Relaxation rate of a birth–death process with cooperatively repressed production

A count n = 0, 1, 2, … rises by one at rate b(n) = 100/(n² + 36) (cooperatively repressed production) and falls by one at rate d(n) = 0.25n + 2 min(n, 2) (decay + service). Bound the generator's gap Δ, with no cut-off on n.

Bounds are rounded outwards (lower ones down, upper ones up), and the constant B in Hardy's inequality is rounded up. Percentages come from the printed bounds.

For any observable f, the differences f(n+1) − f(n) decay under a tridiagonal matrix whose row n is −d(n), a(n) = b(n) + d(n+1), −b(n+1). Constants drop out, so its lowest level is Δ. A positive trial vector with successive ratios v(n) gives Chen's Barta-type bound Δ ≥ inf κ(n), κ = a(n) − d(n)/v(n−1) − b(n+1)v(n).
With v = 1, κ = (n⁴ + 2n³ + 73n² + 872n + 1732)/[4(n² + 36)(n² + 2n + 37)] for n ≥ 2, and runs 2.33, 2.45, 19/36, 0.549, 0.534, 0.500, …. Its infimum is the limit n → ∞, so Δ ≥ 1/4.
With v = 3/2, κ = (n⁵ + 21n⁴ + 111n³ + 859n² + 5100n + 4908)/[12(n² + 36)(n² + 2n + 37)] for n ≥ 2, and runs 0.974, 1.95, 11/12, 1.17, 1.38, 1.56, …. Its least value is at n = 2, so Δ ≥ 11/12.

From π(n+1)/π(n) = b(n)/d(n+1), the equilibrium π runs 0.276, 0.340, 0.204, 0.108, 0.048, 0.018, 0.0052, …, with median 1. Hardy's inequality gives Δ ≥ 1/(4B), where B is the largest product of a tail's probability and the resistance Σ1/(πb) between it and the median. From the unrounded π, the largest on each side are 1/b(0) = 9/25 for n = 0 and 0.17967 × 3.0444 for n ≥ 3. So Δ ≥ 1/(4 × 0.547) ≥ 0.457.

To force κ ≥ x, take p(n) = b(n+1)v(n) from the pivots p(n) = a(n) − x − b(n)d(n)/p(n−1):
n | b | d | a | p at x = 1.34, rounded down | at 1.35, up
0 | 25/9 | 0 | 181/36 | 3.687 | 3.678
1 | 100/37 | 2.25 | 533/74 | 4.213 | 4.2
2 | 2.5 | 4.5 | 7.25 | 3.239 | 3.222
3 | 20/9 | 4.75 | 65/9 | 2.623 | 2.597
4 | 25/13 | 5 | 373/52 | 2.167 | 2.121
5 | 100/61 | 5.25 | 871/122 | 1.827 | 1.732
6 | 25/18 | 5.5 | 257/36 | 1.617 | 1.379
7 | 20/17 | 5.75 | 122/17 | – | 0.921
8 | 1 | 6 | 7.25 | – | −0.6146
As p(6) ≥ (4/3)b(7), continue with v = 4/3. Then κ(7 + j) − 1.34 ≥ (75j⁵ + 2667j⁴ + 43185j³ + 337553j² + 1468420j + 1944500)/[1200(j² + 16j + 100)(j² + 14j + 85)] ≥ 0, so Δ ≥ 1.34. The pivot −0.6146 shows that a finite block has a level at or below 1.35, so Δ ≤ 1.35.

The same two tests, with x optimized:
pivots kept | tail v | Δ ≥ | Δ ≤ | width over the best upper bound | seconds
2 | 10/7 | 0.925 | 3.43 | 186% | 0.2
3 | 11/7 | 1.17 | 2.48 | 97% | 0.2
5 | 4/3 | 1.3367 | 1.61 | 20% | 0.2
7 | 9/7 | 1.3445 | 1.383 | 2.9% | 0.2
9 | 5/4 | 1.34602 | 1.3485 | 0.18% | 0.2
10 | 11/9 | 1.34609 | 1.34654 | 0.033% | 0.2
12 | 6/5 | 1.34609 | 1.34611 | 0.0015% | 0.2

So 1.34609 ≤ Δ ≤ 1.34611, a width of 0.0015% of the upper bound. Hardy reaches 34% of that bound, and v = 3/2 reaches 68%. The test function n has ⟨b⟩/Var n ≈ 2.57/1.66, about 1.15 times that bound (uncertified).